The best order of 8 unequal ions in a linear harmonic trap

8 classical particles move on the x axis: 3 of kind A (charge q = 2, trap energy x²), 4 of kind B (charge q = 3, trap energy 1.5x²) and 1 of kind C (charge q = 4, trap energy 2x²). A pair at distance r adds qq′/r. Find the order in the ground state, and enclose its energy E₀.

Bounds, including the cost of other orders, are rounded outwards (lower ones down, upper ones up), and the closest rival's energy down and its slack up. Percentages come from the printed bounds.

Clusters first. Write each trap energy as kx²/2. The k total 22, so Lagrange's identity bounds the trap energy below by Σ_pairs kk′r²/44, and each pair can be minimized alone.
pair | number | energy | best r | minimum
AA | 3 | (1/11)r² + 4/r | 2.802 | 2.1413
AB | 12 | (3/22)r² + 6/r | 2.802 | 3.2119
AC | 3 | (2/11)r² + 8/r | 2.802 | 4.2826
BB | 6 | (9/44)r² + 9/r | 2.802 | 4.8179
BC | 4 | (3/11)r² + 12/r | 2.802 | 6.4239
So E₀ ≥ 112.41. The sum of a triple's three such pair energies has the minimum (certified as below) AAA 7.167 (×1), ABA 9.443 (×12), ACA 11.673 (×3), ABB 12.452 (×18), ACB 15.268 (×12), BBB 16.126 (×4), BCB 19.554 (×6). Each pair lies in 6 triples, and dividing the total by 6 gives E₀ ≥ 124.11. The 70 clusters of 4, divided by 15, give 133.28. The 56 clusters of 5, divided by 20, give 140.57.

In a fixed order each pair energy is convex in x′ − x, so it lies above its tangent at trial positions, a constant force qq′/r². The particles then decouple. With G the net force on one from the others, minimizing kx²/2 − Gx gives E ≥ E_trial − Σ (kx − G)²/(2k) for that whole order. Take AABBCBBA at −3.695, −2.714, −1.752, −0.75, 0.325, 1.423, 2.495, 3.635. For each later particle, a row gives the distance, the pair energy and the force on that particle.
A₁ | 0.981, 4.077472, 4.1564 | 1.943, 3.088008, 1.5893 | 2.945, 2.037351, 0.6918 | 4.02, 1.99005, 0.495 | 5.118, 1.172333, 0.2291 | 6.19, 0.969305, 0.1566 | 7.33, 0.545703, 0.0744
A₂ | 0.962, 6.237006, 6.4834 | 1.964, 3.05499, 1.5555 | 3.039, 2.632445, 0.8662 | 4.137, 1.450326, 0.3506 | 5.209, 1.151853, 0.2211 | 6.349, 0.63002, 0.0992
B₃ | 1.002, 8.982036, 8.9641 | 2.077, 5.777564, 2.7817 | 3.175, 2.834646, 0.8928 | 4.247, 2.119143, 0.499 | 5.387, 1.113792, 0.2068
B₄ | 1.075, 11.162791, 10.384 | 2.173, 4.14174, 1.906 | 3.245, 2.773498, 0.8547 | 4.385, 1.368301, 0.312
C₅ | 1.098, 10.928962, 9.9535 | 2.17, 5.529954, 2.5484 | 3.31, 2.416918, 0.7302
B₆ | 1.072, 8.395522, 7.8316 | 2.212, 2.712477, 1.2263
B₇ | 1.14, 5.263158, 4.6168
particle | G | kx | slack
A₁ | −7.3926 | −7.39 | 1.7×10⁻⁶
A₂ | −5.4196 | −5.428 | 1.8×10⁻⁵
B₃ | −5.2717 | −5.256 | 4.1×10⁻⁵
B₄ | −2.2453 | −2.25 | 3.7×10⁻⁶
C₅ | 1.2948 | 1.3 | 3.4×10⁻⁶
B₆ | 4.2741 | 4.269 | 4.3×10⁻⁶
B₇ | 7.4946 | 7.485 | 1.5×10⁻⁵
A₈ | 7.2657 | 7.27 | 4.6×10⁻⁶
The rows' pair energies sum to 13.880222 + 15.15664 + 20.827181 + 19.44633 + 18.875834 + 11.107999 + 5.263158, and the trap adds 52.266233. The minimum for AABBCBBA is therefore in [156.82350, 156.82360].

trial for AABBCBBA | lower | upper | gap/E₀
equal spacing 1 from −3.6, matched to the equilibrium | 154.0 | 157.5 | 2.2%
equilibrium rounded to 0.1 | 155.95 | 156.90 | 0.61%
equilibrium rounded to 0.01 | 156.801 | 156.826 | 0.016%
equilibrium rounded to 0.001 | 156.823505 | 156.823598 | 5.9×10⁻⁵%
Measured from the final upper bound, the cluster bounds leave 28%, 21%, 15% and 10%.

The closest rival, AABCBBBA, taken at −3.686, −2.702, −1.735, −0.623, 0.45, 1.44, 2.506, 3.643, has the unbalanced forces 0.0018, −0.0065, 0.0076, −0.0075, 0.0122, −0.0032, −0.0063, 0.0009, so it can't go below its energy less its slack, 156.8445 − 0.0001 = 156.8444. Certifying all 140 orders (up to reflection) at their equilibria, in interval arithmetic, took 0.4 s. The table has the lowest 14 and the highest two.
rank | order | spacings | E, at least
1 | AABBCBBA | 0.98, 0.96, 1.00, 1.08, 1.10, 1.07, 1.14 | 156.823590
2 | AABCBBBA | 0.98, 0.97, 1.11, 1.07, 0.99, 1.07, 1.14 | 156.8445
3 | AABBBCBA | 0.98, 0.96, 1.00, 0.97, 1.09, 1.19, 1.15 | 156.970
4 | AACBBBBA | 0.99, 1.08, 1.10, 0.97, 0.98, 1.06, 1.14 | 157.021
5 | ABACBBBA | 1.13, 0.93, 0.98, 1.07, 0.99, 1.07, 1.14 | 157.085
6 | ABABCBBA | 1.13, 0.93, 0.87, 1.07, 1.10, 1.07, 1.14 | 157.091
7 | ABBACBBA | 1.13, 1.06, 0.86, 0.94, 1.09, 1.07, 1.14 | 157.186
8 | ABABBCBA | 1.13, 0.92, 0.87, 0.96, 1.08, 1.19, 1.15 | 157.243
9 | AABBBBCA | 0.98, 0.96, 0.99, 0.96, 0.98, 1.15, 1.27 | 157.320
10 | AABBCBAB | 0.98, 0.96, 1.00, 1.07, 1.09, 0.93, 1.05 | 157.329
11 | ABBBACBA | 1.13, 1.06, 0.98, 0.84, 0.95, 1.18, 1.14 | 157.348
12 | AABCBBAB | 0.98, 0.97, 1.11, 1.07, 0.98, 0.92, 1.05 | 157.355
13 | ABBABCBA | 1.13, 1.06, 0.85, 0.84, 1.08, 1.18, 1.14 | 157.366
14 | AABBBCAB | 0.98, 0.96, 1.00, 0.97, 1.08, 1.04, 1.06 | 157.449
139 | BBAAABBC | 1.18, 0.88, 0.72, 0.70, 0.82, 1.00, 1.25 | 159.91
140 | BBBAAABC | 1.19, 1.01, 0.83, 0.70, 0.71, 0.86, 1.24 | 159.96
The first equilibrium's energy is at most 156.823591. So 156.823590 ≤ E₀ ≤ 156.823591, and the ground state is AABBCBBA. Any inequivalent order costs at least 0.020 more, about 0.013% of E₀.